Exactly solvable pieces for the mixed-spin (1/2, 2) Heisenberg model on a partly diamond-decorated prismatic pentagonal lattice, J = (−1, 1/2, 1/3, 1)

Spins 1/2 (A and C sites) and 2 (B sites) sit on the infinite prismatic pentagonal lattice with each bond of one kind replaced by a bonded pair of sites, each joined to both its ends. Its 2D cell has five sites (A, B1, B2, C1, C2), and B2(−1,0) is B2 shifted by (−1,0) cells. Each cell's nine bonds form four symmetry classes:
class 1, J₁ = −1: B1–B2, B1–B2(−1,0) (original bonds, making chains)
class 2, J₂ = 1/2: A–B1, A–B2(0,−1) (original bonds, making three-site paths)
class 3, J₃ = 1/3: A–C1, A–C1(−1,0), A–C2, A–C2(−1,0) (making one-dimensional strands)
class 4, J₄ = 1: C1–C2 (making dimers)
H = Σ J Sᵢ·Sⱼ counts each bond once, with ħ = 1. Bound the ground-state energy per site, e.

Decimal bounds are rounded outwards (lower ones down, upper ones up). Gaps and percentages come from the printed numbers.

Let cₖ be the mean of ⟨S·S⟩ over class k. The classes have 2/5, 2/5, 4/5 and 1/5 bonds per site, so e = −(2/5)c₁ + (1/5)c₂ + (4/15)c₃ + (1/5)c₄. An operator inequality on a small piece, averaged over its symmetry copies, constrains c₁, c₂, c₃ and c₄ in any state. Minimizing e under such constraints gives a lower bound. A piece's sites are numbered as listed, and a sum of spins shares its letter with its quantum number.

Single bonds allow −6 ≤ c₁ ≤ 4 for spins 2 and 2, −3/2 ≤ c₂ ≤ 1 for spins 1/2 and 2 and −3/4 ≤ c₃, c₄ ≤ 1/4 for spins 1/2 and 1/2, so e ≥ −9/4, with the optimum c = (4, −3/2, −3/4, −3/4).

Stars.
(a) On the two-arm star {A, B1, B2(0,−1)}, K = S₂+S₃ and T = S₁+K give S₁·K = (1/2)T(T+1) − (1/2)K(K+1) − 3/8, with minimum −5/2 at (K, T) = (4, 7/2) (next −2 at (3, 5/2), then −3/2 at (2, 3/2)). Its two bonds of class 2 give 2c₂ ≥ −5/2, which the last optimum's −3 violates.
(b) On the two-arm star {C1, A, C2}, K = S₂+S₃ and T = S₁+K give S₁·K = (1/2)T(T+1) − (1/2)K(K+1) − 3/8, with minimum −1 at (K, T) = (1, 1/2) (next 0 at (0, 1/2), then 1/2 at (1, 3/2)). Its bonds 1–2 (class 3) and 1–3 (class 4) give c₃ + c₄ ≥ −1, which the last optimum's −3/2 violates.
(c) On the three-arm star {A, C1, B1, B2(0,−1)}, K = S₂+S₃+S₄ and T = S₁+K give S₁·K = (1/2)T(T+1) − (1/2)K(K+1) − 3/8, with minimum −11/4 at (K, T) = (9/2, 4) (next −9/4 at (7/2, 3), then −7/4 at (5/2, 2)). Its bonds 1–3, 1–4 (class 2) and 1–2 (class 3) give 2c₂ + c₃ ≥ −11/4, which the last optimum's −15/4 violates.
By c₁ ≤ 4, (a), (b) and (c), e = (2/5)(−c₁) + (1/30)(2c₂) + (1/5)(c₃ + c₄) + (1/15)(2c₂ + c₃) ≥ −8/5 − 1/12 − 1/5 − 11/60 = −31/15, now at c = (4, −5/4, −1/4, −3/4).

Simplices.
(d) On the triangle {A, C1, C2}, T = S₁+S₂+S₃ gives S₁·S₂ + S₁·S₃ + S₂·S₃ = (1/2)T(T+1) − 9/8, with minimum −3/4 at T = 1/2 (next 3/4 at 3/2). Its bonds 1–2, 1–3 (class 3) and 2–3 (class 4) give 2c₃ + c₄ ≥ −3/4, which the last optimum's −5/4 violates.
By c₁ ≤ 4, c₄ ≥ −3/4, (a) and (d), e = (2/5)(−c₁) + (1/15)c₄ + (1/10)(2c₂) + (2/15)(2c₃ + c₄) ≥ −8/5 − 1/20 − 1/4 − 1/10 = −2, now at c = (4, −5/4, 0, −3/4).

Complete multipartite pieces.
(e) On the square {A, A(1,0), C1, C2} (opposite corners first), K = S₁+S₂, L = S₃+S₄ and T = K+L give K·L = (1/2)T(T+1) − (1/2)L(L+1) − (1/2)K(K+1), with minimum −2 at (K, L, T) = (1, 1, 0) (next −1 at (1, 1, 1)). Its four bonds of class 3 give 4c₃ ≥ −2, which the last optimum's 0 satisfies.
They gain nothing, as c = (4, −5/4, 0, −3/4) still satisfies the one inequality kept for these pieces.

Pieces with weighted inner bonds gain nothing, as c = (4, −5/4, 0, −3/4) still satisfies all 16 inequalities kept for these pieces, which aren't listed here.

Trial states give upper bounds.
Point the spins in a plane, with A at 0°, B1 at 180°, B2 at 180°, C1 at 120°, C2 at 240° in every cell. Then c₁ = 4cos 0°, c₂ = cos 180°, c₃ = (1/4)cos 120° and c₄ = (1/4)cos 120°, so e ≤ −223/120 < −1.8583.
Put B1, B2 and C2 down and A and C1 up in every cell. Then 0 of 2, 2 of 2, 2 of 4 and 1 of 1 bonds are antiparallel, so c = (4, −1, 0, −1/4) and e ≤ −37/20 = −1.85.
On each antiparallel bond, with i up and j down, now apply exp(−2iθ SˣᵢSʸⱼ), and write s = sin θ, u = cos θ. These gates commute, and a partner of spin S shortens a site's mean spin by u^(2S). Summing 2S over a site's partners gives m = 10 (A), 1 (B1, B2, C1) and 3 (C2). With g = uᵐ⁻¹, a gated bond's ⟨S·S⟩ is multiplied by gᵢgⱼ + s(gᵢ + gⱼ), and any other's by u^(2S) for each partner that its ends don't share:
  c₁ = 4u²
  c₂ = −u⁹ − s − su⁹
  c₃ = (1/8)u⁹ − (1/8)u¹¹ − (1/8)su² − (1/8)su⁹
  c₄ = −(1/4)u² − (1/4)s − (1/4)su²
At s = 0.1, c ≈ (3.96, −1.15136, −0.02313, −0.29725) and e ≤ −1.8798.

Each row keeps the pieces above it, except in the last column. Gaps run from the exact fractions above to the −1.8798 of the gated state, relative to its magnitude.
pieces added | inequalities kept for these pieces (the strongest for each left side) | e ≥ | gap | e ≥ from these and single bonds
single bonds | 8 | −2.2500 | 20% | −2.2500
stars | 11 | −2.0667 | 9.9% | −2.0667
simplices | 1 | −2.0000 | 6.4% | −2.0500
complete multipartite pieces | 1 | −2.0000 | 6.4% | −2.1834
pieces with weighted inner bonds | 16 | −2.0000 | 6.4% | −2.0000
The last column also rests on:
  4c₃ + 2c₄ ≥ −3/2, from weights 2 (3–4) and 1 (1–3, 1–4, 2–3, 2–4) on the braced square {A, A(1,0), C1, C2}
  4c₂ + 4c₃ + c₄ ≥ −23/4, from weights 2 (1–2, 1–3, 1–4, 1–5) and 1 (4–5) on the 5-site piece {A, B1, B2(0,−1), C1, C2}
  for simplices, e = (2/5)(−c₁) + (1/5)c₂ + (1/15)c₄ + (2/15)(2c₃ + c₄) ≥ −8/5 − 3/10 − 1/20 − 1/10 = −41/20
  for complete multipartite pieces, e = (2/5)(−c₁) + (1/5)c₂ + (1/5)c₄ + (1/15)(4c₃) ≥ −8/5 − 3/10 − 3/20 − 2/15 = −131/60
  for pieces with weighted inner bonds, e = (2/5)(−c₁) + (7/60)c₄ + (1/60)(4c₃ + 2c₄) + (1/20)(4c₂ + 4c₃ + c₄) ≥ −8/5 − 7/80 − 1/40 − 23/80 = −2
Of the inequalities kept in all rows together, 22 aren't printed above, as no bound in the table needs them.

So −2.0000 ≤ e ≤ −1.8798. The gated state leaves slack 0.0400 in c₁ ≤ 4, 0.4528 in c₄ ≥ −3/4, 0.1973 in (a) and 0.4065 in (d). Multiplied by 2/5, 1/15, 1/10 and 2/15, that is 13%, 25%, 16% and 45% of the gap of 0.1202 (99% in all, owing to rounding). With e ≤ −1.8798, single bonds and the lettered inequalities force c₁ ≥ 3.699; −1.250 ≤ c₂ ≤ −0.649; c₃ ≥ −0.500.

Varying J₃ alone also uses:
  8c₃ + 2c₄ ≥ −5/2, from weights 2 (1–2, 1–3, 1–4, 1–5) and 1 (2–3, 4–5) on the bow tie {A, C1, C2, C1(−1,0), C2(−1,0)}
  4c₂ + 8c₃ + 2c₄ ≥ −13/2, from weights 2 (1–2, 1–3, 1–4, 1–5, 1–6, 1–7) and 1 (4–5, 6–7) on the 7-site piece {A, B1, B2(0,−1), C1, C2, C1(−1,0), C2(−1,0)}
The bound is then a broken line:
J₃ | optimal c | e ≥
0 to 3/4 | (4, −5/4, 0, −3/4) | −2
3/4 to 1 | (4, −1, −1/4, −1/4) | −37/20 − (1/5)J₃
1 to 2 | (4, −1, −3/8, 1/4) | −7/4 − (3/10)J₃